Two-sided bounds for a Dirac particle in the Tietz potential

In the continuum in three dimensions (ħ = c = 1, unit mass), the radial Dirac equations are G′ + κG/r = (1 + E − V)F and F′ − κF/r = (1 − E + V)G, with V = −0.3/(r(1 + 0.005r)²). The less singular solution is taken at r = 0. Bound the lowest level above −1 for κ = −1 (1s1/2), κ = −2 (2p3/2) and κ = 1 (2p1/2). Errors are relative to the binding energy 1 − E.

Bounds are rounded outwards (lower ones down, upper ones up). Errors come from the printed numbers.

Eliminating F shows that Q = ∫[(G′ + κG/r)²/(1 + E − V) + (1 − E + V)G²] dr vanishes on an eigenfunction. Its denominator is positive for E > −1, as V ≤ 0. Completing the square with any guess y(r) for −F/G gives Q ≥ ∫(1 + y²)(L − E)G² dr, where L = V + (1 − y² + y′ − 2κy/r)/(1 + y²). So E ≥ inf L. Since Q falls as E rises, any G with Q < 0 at a trial energy under 1 puts a level below it (Talman's minimax). Averages are taken in G². From a simple start, and with coefficients from convex optimization, each step adds the term that does best and can be rounded and proved in interval arithmetic, with near ties going to the shorter formula. A few of the others, picked by rank, are compared with it, using unrounded and uncertified optima. The tables give L at a few radii, the lower bound's error, and the time to round and prove it. Errors are measured from the middle of a validated node count's interval.

Take κ = −1 (1s1/2). As V ≥ −0.3/r, E ≥ √(1 − 0.3²) ≥ 0.9539 (6.8%).
1. With y = 0.1536, L = V + (0.97640704 + 0.3072/r)/1.02359296 ≥ 0.9539, tightest at r = ∞.
2. Adding 1/(20 + r) removes 94% of the error. That gain would be 99% as large with e^(−0.05r) and 24% with r/√(0.25 + r²). With y = 0.1488 + 0.11/(20 + r), y′ + 2y/r = 0.2976/r + 0.11(40 + r)/(r(20 + r)²) and L ≥ 0.95666, tightest at r ≈ 3.3 and ∞.
3. Adding r e^(−0.05r) removes 99% of the error. That gain would be 99% as large with e^(−0.1r) and 30% with r/(0.25 + r²). With y = 0.1485 + 0.1008/(20 + r) + 0.00021r e^(−0.05r), y′ + 2y/r = 0.297/r + 0.1008(40 + r)/(r(20 + r)²) + 0.0000105(60 − r)e^(−0.05r) and L ≥ 0.9568321, tightest at r ≈ 1.3 and 5.7.
A node count gives 0.956834588 < E < 0.956834589.
step | L(0.7) | L(2.1) | L(4.3) | L(7.7) | L(10) | error | time
1 | 0.9571 | 0.9569 | 0.9568 | 0.9568 | 0.9567 | 6.8% | 20 ms
2 | 0.95787 | 0.95675 | 0.95670 | 0.95690 | 0.95703 | 0.40% | 80 ms
3 | 0.9568340 | 0.9568328 | 0.9568326 | 0.9568339 | 0.9568416 | 0.0058% | 0.2 s
G = r e^(−0.31r) has ⟨V⟩ ≈ −0.09010441 and ⟨0.31²/(1.956915 − V)⟩ ≈ 0.04701914, whose sum is below −0.043085, so E ≤ 0.956915 (0.19%). G = r^0.95 e^(−0.298r) has ⟨V⟩ ≈ −0.0912101988 and ⟨(0.05/r + 0.298)²/(1.9568352 − V)⟩ ≈ 0.0480453688, whose sum is below −0.0431648, so E ≤ 0.9568352 (0.0014%). The Schrödinger equation gives about 0.95789, rest mass included, which these bounds exclude even without the node count.

Take κ = −2 (2p3/2). As V ≥ −0.3/r, E ≥ √(1 − (0.3/2)²) ≥ 0.98868 (31%).
1. With y = 0.0755, L = V + (0.99429975 + 0.302/r)/1.00570025 ≥ 0.98866, tightest at r = ∞.
2. Adding r/(50 + r) removes 97% of the error. That gain would be 99% as large with e^(−0.02r). With y = 0.077 − 0.011r/(50 + r), y′ + 4y/r = 0.308/r − 0.022(125 + 2r)/(50 + r)² and L ≥ 0.991275, tightest at r ≈ 13.
3. Adding r e^(−0.02r) removes 99% of the error. That gain would be 95% as large with r/(2500 + r²). With y = 0.07549 − 0.01r/(50 + r) + 0.00011914r e^(−0.02r), y′ + 4y/r = 0.30196/r − 0.02(125 + 2r)/(50 + r)² + 0.0000023828(250 − r)e^(−0.02r) and L ≥ 0.9913541, tightest at r ≈ 9.0 and 23.
A node count gives 0.991355154 < E < 0.991355155.
step | L(4) | L(9.3) | L(16) | L(24) | L(40) | error | time
1 | 0.99165 | 0.99150 | 0.99136 | 0.99121 | 0.99096 | 31% | 20 ms
2 | 0.991929 | 0.991315 | 0.991290 | 0.991381 | 0.991552 | 0.93% | 60 ms
3 | 0.9913657 | 0.9913541 | 0.9913547 | 0.9913541 | 0.9913650 | 0.012% | 0.1 s
G = r² e^(−0.15r) has ⟨V⟩ ≈ −0.019831297 and ⟨0.15²/(1.9913566 − V)⟩ ≈ 0.011187868, whose sum is below −0.0086434, so E ≤ 0.9913566 (0.017%). G = r^1.96 e^(−0.147r) has ⟨V⟩ ≈ −0.0198323976 and ⟨(0.04/r + 0.147)²/(1.99135532 − V)⟩ ≈ 0.0111877164, whose sum is below −0.00864468, so E ≤ 0.99135532 (0.0019%).

Take κ = 1 (2p1/2).
1. With y = −2.8 + 2.87r/(0.5 + r), y′ − 2y/r = 5.6/r − 5.74(1 + 4r)/(1 + 2r)² and L ≥ 0.9901, tightest at r ≈ 8.6.
2. Adding 1/(20 + r) removes 86% of the error. That gain would be 98% as large with r/(50 + r). With y = −3.17 + 3.237r/(0.5 + r) + 0.53/(20 + r), y′ − 2y/r = 6.34/r − 6.474(1 + 4r)/(1 + 2r)² − 0.53(40 + 3r)/(r(20 + r)²) and L ≥ 0.99096, tightest at r ≈ 16.
3. Adding r/(4 + r²) removes 57% of the error. That gain would be 89% as large with r e^(−0.1r). With y = −3.55 + 3.61708r/(0.5 + r) + 0.505/(20 + r) + 0.1842r/(4 + r²), y′ − 2y/r = 7.1/r − 7.23416(1 + 4r)/(1 + 2r)² − 0.505(40 + 3r)/(r(20 + r)²) − 0.1842(4 + 3r²)/(4 + r²)² and L ≥ 0.991038, tightest at r ≈ 4.7, 14 and ∞.
A node count gives 0.99109633 < E < 0.99109634.
step | L(4) | L(8.8) | L(15) | L(24) | L(40) | error | time
1 | 0.99516 | 0.99011 | 0.99065 | 0.99121 | 0.99155 | 11% | 0.2 s
2 | 0.99115 | 0.99105 | 0.99097 | 0.99104 | 0.99127 | 1.5% | 0.3 s
3 | 0.991058 | 0.991065 | 0.991041 | 0.991138 | 0.991361 | 0.66% | 0.6 s
G = r² e^(−0.15r) has ⟨V⟩ ≈ −0.01983130 and ⟨(3/r − 0.15)²/(1.991123 − V)⟩ ≈ 0.01095352, whose sum is below −0.008877, so E ≤ 0.991123 (0.30%). G = r^1.86 e^(−0.144r) has ⟨V⟩ ≈ −0.020551876 and ⟨(2.86/r − 0.144)²/(1.9910981 − V)⟩ ≈ 0.011649930, whose sum is below −0.0089019, so E ≤ 0.9910981 (0.020%).

Without the node counts, the best bounds above put E(−2) − E(−1) between 0.0345189 and 0.0345233, and E(1) − E(−2) between −0.000318 and −0.000256, which fixes the sign of this spin–orbit splitting.